Sums of squares for a spin-½ chain with XIX, YY and Z terms

Each site n ∈ ℤ has a spin ½, with Pauli matrices Xₙ, Yₙ, Zₙ, and

H = Σₙ [XₙXₙ₊₂ − 0.5 YₙYₙ₊₁ − 0.75 Zₙ].

Bound the ground-state energy per site, e, by writing H as a constant plus squares.

Bounds are rounded outwards (lower ones down, upper ones up). Gaps come from the printed numbers, unless stated otherwise.

Term by term, e ≥ −2.25. Anticommuting terms do better: (X₁X₃ − 0.5Y₁Y₂ − 0.75Z₁)² = 1.8125, so e ≥ −√1.8125 ≥ −1.347.

A square A†A has a nonnegative mean, and a Pauli string's lies in [−1, 1]. Write ≃ for equality once summed over translates.
A = 4 − 3Z₃ + 11X₁X₃ + 7iY₁X₃ − 4Y₁Y₃ + 6Z₁Z₃ − 6X₃X₅ has A†A = 283 − 190Z₁ − 80Z₃ + 136X₁X₃ − 122Y₁Y₃ + 136Z₁Z₃ − 48X₃X₅ − 132X₁X₅ ≃ 283 − 270Z₁ + 88X₁X₃ − 122Y₁Y₃ + 136Z₁Z₃ − 132X₁X₅.
B = 2 − Y₂Y₃ + 2X₁X₃ + 2Y₁Y₃ − 2Z₁Z₃ has B†B = 17 − 4Y₁Y₂ − 4Y₂Y₃ + 16X₁X₃ + 16Y₁Y₃ − 16Z₁Z₃ ≃ 17 − 8Y₁Y₂ + 16X₁X₃ + 16Y₁Y₃ − 16Z₁Z₃.
C = 8 − 4Z₃ − 2Y₂Y₃ − 2Y₃Y₄ + 3X₁X₃ − Z₁Z₃ + 4X₃X₅ has C†C = 114 + 8Z₁ − 64Z₃ − 32Y₂Y₃ − 32Y₃Y₄ + 48X₁X₃ + 6Y₁Y₃ − 16Z₁Z₃ + 8Y₂Y₄ + 64X₃X₅ + 24X₁X₅ ≃ 114 − 56Z₁ − 64Y₁Y₂ + 112X₁X₃ + 14Y₁Y₃ − 16Z₁Z₃ + 24X₁X₅.
The summand of H is then ≃ 0.00124 A†A + 0.0031 B†B + 0.0074 C†C − 1.24722 − 0.0008 Z₁ − 0.0016 Y₁Y₂ + 0.01248 X₁X₃ − 0.00192 Y₁Y₃ − 0.00064 Z₁Z₃ − 0.01392 X₁X₅, so e ≥ −1.27858, after subtracting the sizes of the leftover strings.

Matrix-product states of bond dimension χ give e ≤ −1.177 (χ = 2) and −1.184 (χ = 4 to 32). From its unrounded means, the best has ⟨A†A⟩ = 21, ⟨B†B⟩ = 1.0 and ⟨C†C⟩ = 7.3. With their weights these contribute 0.026 + 0.003 + 0.054 = 0.083 to its excess of about 0.095 over −1.27858, and the leftover strings the rest. The best product state found has −1.1406, which puts the correlation energy at about 0.0434. Gaps to −1.184 below are fractions of that.

A semidefinite program finds the best squares built from all strings, of limited length, in a window of sites, with leftover terms of H bounded by their size:

most factors | most sites spanned | window | strings | e ≥ | gap | time
1 | 1 | 4 | 13 | −1.502 | 733% | 0.01 s
1 | 1 | 12 | 37 | −1.50001 | 728% | 0.02 s
2 | 2 | 4 | 40 | −1.338 | 355% | 0.02 s
2 | 2 | 10 | 112 | −1.239 | 127% | 0.1 s
2 | 3 | 6 | 100 | −1.241 | 131% | 0.08 s
3 | 3 | 4 | 112 | −1.338 | 355% | 0.06 s
3 | 3 | 6 | 208 | −1.240 | 129% | 0.4 s
2 | 3 | 10 | 184 | −1.210 | 60% | 0.5 s
3 | 3 | 8 | 304 | −1.215 | 71% | 3 s
3 | 4 | 6 | 397 | −1.240 | 129% | 3 s

So −1.210 ≤ e ≤ −1.184. The lower bound comes from the row (2, 3, 10), by a separate certificate that is not printed. The row (2, 3, 10) falls from −1.210 to −1.215 when the squares may not use Xₙ anywhere, −1.215 without Yₙ, −1.213 without YₙZₙ₊₁, −1.211 without XₙZₙ₊₂ and −1.211 without ZₙXₙ₊₂. Dropping the identity, Zₙ or XₙXₙ₊₂ alone widens its unrounded gap by under 1%. Other strings, which it uses no more than these, were not tested.

uncertified mean | best row's optimum | trial state
XₙXₙ₊₂ | −0.745 | −0.778
YₙYₙ₊₁ | 0.216 | 0.163
Zₙ | 0.475 | 0.434
YₙYₙ₊₂ | 0.248 | 0.151
ZₙZₙ₊₂ | 0.391 | 0.291
XₙXₙ₊₄ | 0.693 | 0.737